Alignment of dibromoacetylene in 6 GW/cm²

Treat dibromoacetylene (SMILES BrC#CBr) as a rigid linear rotor with B = 0.553 GHz. A nonresonant laser of 6 GW/cm², polarized linearly, acts on its polarizability anisotropy of 9.8 Å³ (B3LYP/def2-TZVPPD). The coupling is 0.3163 GHz per Å³·GW/cm². In units of B, rounded, with constants dropped and nuclear spin ignored,

H = J² − 33.6 cos²θ,

where θ is the angle between axis and field. The angular momentum J has projection M = 1 on the field. Bound the lowest energy E in this sector, and its ⟨cos²θ⟩. All claims are about this model, not about experiment.

Bounds, including derived ones and the tabulated min U and max U, are rounded outwards (lower ones down, upper ones up). Slacks come from the printed numbers.

Put c = cos θ and write the state's θ dependence as (1 − c²)^(1/2)f(c). Then H takes f to −(1 − c²)f″ + 4cf′ + (2 − 33.6c²)f. Dropping the derivatives gives E ≥ −31.60, from c = −1. The field-free state f = 1 has ⟨c⟩ = 0 and ⟨c²⟩ = 0.2, so E ≤ −4.720.

For f = exp(∫W dc) the local energy is

U = 2 − 33.6c² + 4cW − (1 − c²)(W′ + W²),

and Barta's inequalities put E between its least and greatest values on [−1, 1]. The least is concave in W, so finding a good polynomial W is a convex problem.

W = 5c gives U = −3 − 33.6c² + 25c⁴, with minima −14.29 at c = ±0.82.

W = 7.03c − 2.45c³ gives U = −5.03 − 40.5209c² + 66.7179c⁴ − 40.4495c⁶ + 6.0025c⁸, with minima −13.315 at c = ±0.74 and −13.280 at c = ±1.

W = 9.068c − 7.456c³ + 3.185c⁵ gives U ≈ −7.068 − 48.1206c² + 149.3336c⁴ − 219.9121c⁶ + 160.8498c⁸ − 57.6389c¹⁰ + 10.1442c¹², with minima −12.930 at c = ±0.62 and −12.930 at c = ±0.9.

In the table, Ritz's upper bound uses a polynomial f of one degree more than W. Degree 25 gives E ≤ −12.72786661, which is 8.01 below the field-free state's energy. Slack is the distance from min U up to that bound, relative to 8.01. The moments are those of the dual optimum, an uncertified distribution on the lowest points of U.

degree of W | min U | slack | max U | Ritz | ⟨c²⟩ | time
1 | −14.3 | 20% | −3.0 | −11.4 | 0.658 | 40 ms
3 | −13.32 | 7.4% | −5.0 | −12.659 | 0.643 | 60 ms
5 | −12.94 | 2.6% | −7.0 | −12.7267 | 0.641 | 90 ms
7 | −12.84 | 1.4% | −8.3 | −12.7278594 | 0.642 | 100 ms
9 | −12.779 | 0.64% | −9.7 | −12.72786659 | 0.642 | 200 ms
11 | −12.757 | 0.36% | −10.5 | −12.72786661 | 0.642 | 200 ms

The state of degree 25 has ⟨c²⟩ = 0.642. Altogether −12.757 ≤ E ≤ −12.72786661, or about −7.039 GHz for dibromoacetylene. Ritz's bound is at least as close as Barta's in every row.

E is concave in the coupling x = 33.6 of cos²θ, with slope −⟨cos²θ⟩. Lower bounds on either side (each from its own W), with the Ritz bound at x (rounded up), therefore enclose the slope. W of degree 1 gives E ≥ 1.1 at x = 3.6 and E ≥ −35.7 at 63.6, so (1.1 + 12.7)/30 ≤ ⟨cos²θ⟩ ≤ (−12.7 + 35.7)/30, or 0.46 ≤ ⟨cos²θ⟩ ≤ 0.77. W of degree 3 gives E ≥ −7.3 at x = 23.6 and E ≥ −20 at 43.6, so (−7.3 + 12.7)/10 ≤ ⟨cos²θ⟩ ≤ (−12.7 + 20)/10, or 0.54 ≤ ⟨cos²θ⟩ ≤ 0.73. W of degree 11 gives E ≥ −10.87 at x = 30.6 and E ≥ −14.71 at 36.6, so (−10.87 + 12.72)/3 ≤ ⟨cos²θ⟩ ≤ (−12.72 + 14.71)/3, or 0.616 ≤ ⟨cos²θ⟩ ≤ 0.664.

Gaps and ratios use the printed bounds unless stated. Intermediate decimals and uncertified values are each rounded from full precision. The final lower bound is the table's at degree 11.